Boundary terms in a cluster bound for the Hubbard model of poly(thieno[3,2-b]thiophene-2,5-diyl)

An infinite chain of C6H2S2 units is modelled by one π orbital on each of the sites A, B, D, E, G, L (carbon); C, F (sulfur). Each cell's bonds, with the far end's cell offset in brackets, are of six types:
  α: A–B, G–L, with t = 2.6
  β: D–E, with t = 2.6
  γ: B–D, E–G, with t = 2.2
  δ: L–A(1), with t = 2.2
  ζ: A–C, F–L, with t = 1.7
  θ: C–E, D–F, with t = 1.7
Coordination numbers are 3 for A, D, E and L, and 2 for B, C, F and G.

  H = −Σ_bonds t T_ij + Σ_sites (U/2) q_i²,

with T_ij = Σ_σ (c†_iσ c_jσ + h.c.) and q_i = n_i − Z_i. Here U = 8; Z = 1 on A, B, D, E, G and L; Z = 2 on C and F. Energies are in eV. There are n = 5/4 electrons per site, or 10 per cell, and e is the ground-state energy per site.

Take the clusters I = A0 B0 D0 E0 and II = D0 F0 L0 A1, with sites numbered 1 to 4 in that order. Sites are named by position, so B1 is site B of cell 1. Which equalities between the means of equivalent operators raise their lower bound on e most, starting from equal weights?

Bounds are rounded outwards (lower ones down, upper ones up). Gaps and percentages come from the printed numbers.

Averaging a ground state over the lattice's symmetries keeps its energy and gives equivalent terms equal means. The equivalent sites are A ~ L, B ~ G, C ~ F and D ~ E. So if a cluster operator h has the same total coefficient, for each type of term, as one cell of H − μ Σ q_i, then 8e = ⟨h⟩, which is at least the lowest level λ of h over all sectors of particle number and Sᶻ. Each bound has its own best μ, and a cluster's means refer to a mixture of the lowest states of h with the right density. Cluster I has the bonds α 12, β 34, γ 23. Cluster II has the bonds δ 34, ζ 23, θ 12. Equal weights on all their symmetric copies give
  h on I = −5.2 T_12 − 2.6 T_34 − 4.4 T_23 + (8/3)(q_1² + q_3² + q_4²) + 8 q_2² − μ[(2/3)(q_1 + q_3 + q_4) + 2 q_2],
  h on II = −2.2 T_34 − 3.4(T_12 + T_23) + (8/3)(q_1² + q_3² + q_4²) + 8 q_2² − μ[(2/3)(q_1 + q_3 + q_4) + 2 q_2],
and, adding the two λ, e ≥ −1.9664 at μ ≈ 2.38. The largest sector has 36 states. Some of the means that should agree are (uncertified)
  q_1² in I 0.316, q_3² in II 0.279, q_4² in II 0.257;
  q_3² in I 0.336, q_4² in I 0.275, q_1² in II 0.071;
  q_1 in I −0.084, q_3 in II −0.011, q_4 in II 0.070;
  q_3 in I −0.015, q_4 in I −0.009, q_1 in II 0.048.

Upper bounds come from trial states. Uncorrelated sites, filled at random so as to minimize just the on-site terms, have energy 0. A Hartree–Fock state (local spins up to 0.32, hardly any net spin) gives e ≤ −1.1887. Matrix-product states of bond dimension 16, 40 and 100 give e ≤ −1.4165, −1.4230 and −1.4233. A gap is the distance from a lower bound to −1.4233, relative to the energy 1.4233 gained over the uncorrelated sites.

If operators O₁ and O₂ are equivalent in the lattice, a multiple of O₁ − O₂ may be added to h, and the best one forces ⟨O₁⟩ = ⟨O₂⟩. We write S_i for the spin at i, X_ij = Σ_σ (c†_iσ c_jσ + h.c.)(n_i,−σ − ½) and Y_ij = Σ_σ (c†_iσ c_jσ + h.c.)(n_i,−σ − n_j,−σ)². For the five types of operator whose means disagree most, among simple ones on up to three orbitals, imposing just the most violated relation gives
  T_13 in II − T_14 in I, with mean 0.522: e ≥ −1.9456;
  Y_13 in II − Y_14 in I, with mean 0.295: e ≥ −1.9563;
  q_3² in I − q_1² in II, with mean 0.265: e ≥ −1.9095;
  X_43 in II − X_34 in II, with mean 0.165: e ≥ −1.9639;
  q_4 in II − q_1 in I, with mean 0.154: e ≥ −1.9538.
Each step below makes such trials and keeps the best, reoptimizing all coefficients. An arrow is a translation, and ~ another symmetry.
step | O₁ | O₂ | their sites | ⟨O₁⟩, ⟨O₂⟩ before | both after | lower bound | its rise as a share of the starting gap
1 | q_3² in I | q_1² in II | D0 → D0 | 0.336, 0.071 | 0.271 | −1.9095 | 10%
2 | q_1 in II | q_3 in I | D0 → D0 | 0.209, −0.007 | 0.030 | −1.8944 | 2.8%
3 | q_4 in II | q_1 in I | A1 → A0 | 0.110, −0.098 | −0.013 | −1.8747 | 3.6%
4 | q_3 in II | q_4 in II | L0 ~ A1 | 0.086, −0.013 | 0.029 | −1.8711 | 0.7%
5 | S_1·S_3 in II | S_1·S_4 in I | D0 L0 ~ A0 E0 | −0.057, −0.134 | −0.112 | −1.8685 | 0.5%
6 | q_1² in I | q_4² in II | A0 → A1 | 0.328, 0.247 | 0.300 | −1.8626 | 1.1%
7 | X_34 in I | X_43 in I | D0 E0 ~ E0 D0 | 0.074, −0.065 | 0.018 | −1.8601 | 0.5%
8 | q_1² in II | q_4² in I | D0 ~ E0 | 0.280, 0.242 | 0.272 | −1.8580 | 0.4%
9 | q_3² in II | q_4² in II | L0 ~ A1 | 0.322, 0.301 | 0.307 | −1.8569 | 0.2%
10 | X_31 in II | X_14 in I | L0 D0 ~ A0 E0 | −0.0003, −0.032 | −0.021 | −1.8563 | 0.1%
11 | X_43 in II | X_34 in II | A1 L0 ~ L0 A1 | 0.041, 0.020 | 0.034 | −1.8554 | 0.2%
12 | q_4 in I | q_3 in I | E0 ~ D0 | 0.035, 0.017 | 0.020 | −1.8549 | 0.1%

At step 6 the largest mismatch, 0.130 between X_34 in I and X_43 in I, would have gained 0.0021, against 0.0059 for the one kept. Steps 5, 7, 10 and 11 bring in operators that h did not contain. Rounded to three decimals, the final certificate, at μ = 2.448, adds to h
  4.011(q_3² in I − q_1² in II) + 0.865(q_1 in II − q_3 in I) + 2.221(q_4 in II − q_1 in I) + 1.879(q_3 in II − q_4 in II) + 0.555(S_1·S_3 in II − S_1·S_4 in I) + 0.939(q_1² in I − q_4² in II) + 0.562(X_34 in I − X_43 in I) + 1.268(q_1² in II − q_4² in I) + 0.448(q_3² in II − q_4² in II) + 0.73(X_31 in II − X_14 in I) + 0.707(X_43 in II − X_34 in II) + 0.467(q_4 in I − q_3 in I).
With 0, 1, 2, … electrons the lowest levels are about 32.56, 14.64, 1.20, −6.26, −10.297, −10.297, −9.22, −2.84, 6.80 on I; 47.92, 18.18, 2.56, −1.75, −4.541, −4.541, −4.541, −2.63, 2.51 on II. The proved minima give e ≥ [−10.2972 − 4.5415]/8 ≥ −1.8549.

Optimizing the weights of H's terms imposes 8 relations and gives −1.8613. Whole families, with P_ij = c†_i↑ c†_i↓ c_j↓ c_j↑ + h.c., add to that:
family | more relations | lower bound | share of that gap closed
+ X_ij | 4 | −1.8571 | 1.0%
+ S_i·S_j | 1 | −1.8580 | 0.8%
+ T_ij | 1 | −1.8591 | 0.5%
+ q_i q_j² | 4 | −1.8592 | 0.5%
+ Y_ij | 1 | −1.8598 | 0.3%
+ the families on up to two orbitals together | 14 | −1.8538 | 1.7%
The single families' largest mismatches at the optimized weights are X_34 in I 0.039 against X_43 in I −0.010; S_1·S_3 in II −0.047 against S_1·S_4 in I −0.126; T_13 in II −0.482 against T_14 in I −0.667; q_3 q_4² in I 0.013 against q_4 q_3² in I −0.010; Y_13 in II −0.286 against Y_14 in I −0.405.
The families q_i q_j, P_ij and q_i² q_j², with three relations in all, gain next to nothing alone and have no row. The last row took 0.1 s from a warm start, and the twelve chosen relations reach 99.0% of its gain over their starting point.

The gap 0.4305 of the best bound splits among the terms of H by the difference of their uncertified means:
term | coefficient per site | mean in the bound | in the best trial state | part of the gap
q_i² on A and L | 1 | 0.312 | 0.275 | −0.037
q_i² on B and G | 1 | 0.313 | 0.265 | −0.048
q_i² on C and F | 1 | 0.132 | 0.109 | −0.023
q_i² on D and E | 1 | 0.270 | 0.288 | 0.018
T_ij on α bonds | −0.65 | 1.585 | 1.401 | 0.120
T_ij on β bonds | −0.325 | 1.458 | 1.356 | 0.033
T_ij on γ bonds | −0.55 | 0.810 | 0.759 | 0.028
T_ij on δ bonds | −0.275 | 1.627 | 0.637 | 0.272
T_ij on ζ bonds | −0.425 | 0.523 | 0.498 | 0.011
T_ij on θ bonds | −0.425 | 0.617 | 0.483 | 0.057

Result: −1.8538 ≤ e ≤ −1.4233 eV, a gap of 30%. The lower bound comes from adding the families on up to two orbitals together, by a separate certificate that is not shown. The best mean-field energy found, −1.1887, is too high by 0.2346 to 0.6651.